Casimir bounds for Cr₁₂ as a 12-site fragment of the triangular lattice

All 12 sites are Cr³⁺ (s = 3/2). H = Σ J Sᵢ·Sⱼ over 15 bonds (model values, cm⁻¹):
J = 6 on 1–2, 1–7, 1–8, 2–3, 2–8, 3–9, 4–10, 5–6, 5–11, 5–12, 6–7, 6–12, 7–8, 10–11, 11–12
Bound E₀, the lowest of its 1.7×10⁷ energies, by splitting H into solvable pieces.

Bounds are rounded outwards (lower ones down, upper ones up). Gaps, the slack and its shares come from the printed numbers.

If H is a sum of pieces, E₀ is at least the sum of their lowest eigenvalues. S(A) sums the spins on the sites A, so S(A)² = Σ s(s+1) + 2Σ Sᵢ·Sⱼ. Two such spins of sizes a and b, coupled to c (written a ⊗ b → c), have S(A)·S(B) = [c(c+1) − a(a+1) − b(b+1)]/2. Images are under the 8 symmetries generated by (5 12) and (1 5)(2 11)(3 10)(4 9)(6 7)(8 12).

Minimizing each bond, E₀ ≥ −15×6×(3/2)×(3/2 + 1) = −337.5. That would need S₁·S(2,7,8) = −3×3.75 = −11.25, below its minimum −8.25.

A star is a site with some of its neighbours. A linear program shares the couplings among stars:
  3 S₁·S(2,7,8) ≥ −3×(3/2)×(9/2 + 1) = −24.75; likewise S₅·S(6,11,12), S₈·S(1,2,7) and S₁₂·S(5,6,11)
  3 S₆·S(5,7,12) ≥ −3×(3/2)×(9/2 + 1) = −24.75; likewise S₇·S(1,6,8)
  3 S₂·S(1,8) ≥ −3×(3/2)×(3 + 1) = −18; likewise S₁₁·S(5,12)
  6 S₃·S(2,9) ≥ −6×(3/2)×(3 + 1) = −36; likewise S₁₀·S(4,11)
Pairs in several pieces get their full J: 2×3 = 6 on 1–2, 1–7, 1–8, 6–7 (and pairs equivalent by symmetry). So E₀ ≥ −4×24.75 − 2×24.75 − 2×18 − 2×36 = −256.5. No weights do better: ⟨Sᵢ·Sⱼ⟩ = −3 on 1–2, 1–8, 2–8, 5–11, 5–12, 11–12; −2.25 on 1–7, 2–3, 5–6, 6–12, 7–8, 10–11; −3.75 on 3–9, 4–10, 6–7 obeys all such inequalities at this energy. But it makes S(1,2,8)² = 11.25 + 2×(−3×3) = −6.75, below its minimum 0.75.

Adding triangles:
  3 S₆·S(5,7,12) ≥ −3×(3/2)×(9/2 + 1) = −24.75; likewise S₇·S(1,6,8)
  3 S(1,2,8)² ≥ 3×(1/2)×(3/2) = 2.25; likewise S(5,11,12)²
  6 S₃·S(2,9) ≥ −6×(3/2)×(3 + 1) = −36; likewise S₁₀·S(4,11)
  3 S₆·S(5,12) ≥ −3×(3/2)×(3 + 1) = −18; likewise S₇·S(1,8)
Pairs in several pieces get their full J: 2×3 = 6 on 1–7, 6–7 (and pairs equivalent by symmetry). Subtract the squares' s(s+1) terms, 18×3.75 = 67.5. So E₀ ≥ −2×24.75 + 2×2.25 − 2×36 − 2×18 − 67.5 = −220.5. Bicliques such as S(1,8)·S(2,7) gain nothing.

S(A)², S(B)² and S(A)·S(B) commute, so mixed pieces are solvable too, bonded or not:
  3 S(1,8)·S(2,7) + 2 S(1,8)² is least at 3 ⊗ 3 → 0: 3×(−12) + 2×12 = −12 [2 images]
  3 S₆·S(5,7,12) + 0.5 S(5,7,12)² is least at 3/2 ⊗ 9/2 → 3: 3×(−8.25) + 0.5×24.75 = −12.375 [2 images]
  3 S₂·S(1,8) + 0.5 S(1,8)² is least at 3/2 ⊗ 3 → 3/2: 3×(−6) + 0.5×12 = −12 [2 images]
  6 S₃·S(2,9) ≥ −6×(3/2)×(3 + 1) = −36; likewise S₁₀·S(4,11)
  −S₁·S₆ ≥ −(3/2)×(3/2) = −2.25; likewise S₅·S₇, S₆·S₈ and S₇·S₁₂
Pairs in several pieces get their full J: 2×3 = 6 on 1–2, 1–7, 6–7; 1 − 1 = 0 on 1–6; 4 + 2×1 = 6 on 1–8 (and pairs equivalent by symmetry). Subtract the squares' s(s+1) terms, 13×3.75 = 48.75. So E₀ ≥ −2×12 − 2×12.375 − 2×12 − 2×36 − 4×2.25 − 48.75 = −202.5.

Any state's mean energy bounds E₀ from above. A collinear state with 2, 5, 7, 9, 10, 12 down frustrates 1–8, 5–12 and gives −13×13.5 + 2×13.5 = −148.5. In a coupled state Sᵢ acts as gᵢS(A) (projection theorem), with g = 1 at first. Joining A to B adds the energy K times the product S(A)·S(B), where K = Σ J gᵢgⱼ over the bonds between them:
  Align S(2,9) to 3: g = 1/2.
  Align S(4,11) to 3: g = 1/2.
  S₁ with S₈, 3/2 ⊗ 3/2 → 2: product (6 − 3.75 − 3.75)/2 = −0.75, K = 6, energy −4.5; g scales by 1/2 and 1/2.
  S(2,9) with S₃, 3 ⊗ 3/2 → 3/2: product (3.75 − 12 − 3.75)/2 = −6, K = 2×6×(1/2) = 6, energy −36; g scales by (12 − 6)/3.75 = 8/5 and −3/5.
  S(2,3,9) with S₇, 3/2 ⊗ 3/2 → 3: product (12 − 3.75 − 3.75)/2 = 2.25, K = 0, energy 0; g scales by 1/2 and 1/2.
  S₅ with S₁₂, 3/2 ⊗ 3/2 → 2: product (6 − 3.75 − 3.75)/2 = −0.75, K = 6, energy −4.5; g scales by 1/2 and 1/2.
  S(4,11) with S₁₀, 3 ⊗ 3/2 → 3/2: product (3.75 − 12 − 3.75)/2 = −6, K = 2×6×(1/2) = 6, energy −36; g scales by (12 − 6)/3.75 = 8/5 and −3/5.
  S(4,10,11) with S₆, 3/2 ⊗ 3/2 → 3: product (12 − 3.75 − 3.75)/2 = 2.25, K = 0, energy 0; g scales by 1/2 and 1/2.
  S(4,6,10,11) with S(5,12), 3 ⊗ 2 → 1: product (2 − 12 − 6)/2 = −8, K = 2×6×(1/2)×(1/2) + 2×6×(2/5)×(1/2) = 5.4, energy −43.2; g scales by (12 − 8)/2 = 2 and −1.
  S(1,8) with S(4,5,6,10,11,12), 2 ⊗ 1 → 3: product (12 − 6 − 2)/2 = 2, K = 0, energy 0; g scales by (6 + 2)/12 = 2/3 and 1/3.
  S(1,4,5,6,8,10,11,12) with S(2,3,7,9), 3 ⊗ 3 → 0: product (0 − 12 − 12)/2 = −12, K = 2×6×(1/3)×(2/5) + 3×6×(1/3)×(1/2) = 4.6, energy −55.2.
So E₀ ≤ −2×4.5 − 2×36 − 43.2 − 55.2 = −179.4, with S = 0.

method | certified E₀ | relative gap to −189.26
15 bonds | ≥ −337.50 | 78%
+ 34 stars | ≥ −256.50 | 36%
+ 4 triangles | ≥ −220.50 | 17%
+ 2 bicliques | ≥ −220.50 | 17%
12 pieces as above | ≥ −202.50 | 7.0%
SDP, ⟨O†O⟩ ≥ 0 for O linear in the spins (26 moments, <0.1 s) | ≥ −247.51 | 31%
SDP, O quadratic (654 moments, 0.5 s) | ≥ −190.78 | 0.80%
collinear | ≤ −148.50 | 22%
coupled | ≤ −179.40 | 5.2%
matrix-product state (57 multiplets kept, S = 0, 1 s) | ≤ −189.26 | 0

Uncertified ⟨Sᵢ·Sⱼ⟩, averaged over images, in the matrix-product state (coupled state in brackets): −2.77 (−1.60) on 1–2, −2.80 (−2.00) on 1–7, 2.25 (−0.75) on 1–8, −2.42 (−3.00) on 2–3, −3.33 (−3.00) on 3–9, −2.28 (−2.00) on 6–7. The last split's slack, −189.26 + 202.5 = 13.24, divides among its pieces by how far their means in that state (from unrounded correlations) exceed their minima:
piece | mean | minimum | share with images
3 S(1,8)·S(2,7) + 2 S(1,8)² | −9.4 | −12 | 39%
6 S₃·S(2,9) | −34.46 | −36 | 23%
3 S₂·S(1,8) + 0.5 S(1,8)² | −10.63 | −12 | 21%
−S₁·S₆ | −1.82 | −2.25 | 13%
3 S₆·S(5,7,12) + 0.5 S(5,7,12)² | −12.11 | −12.375 | 4%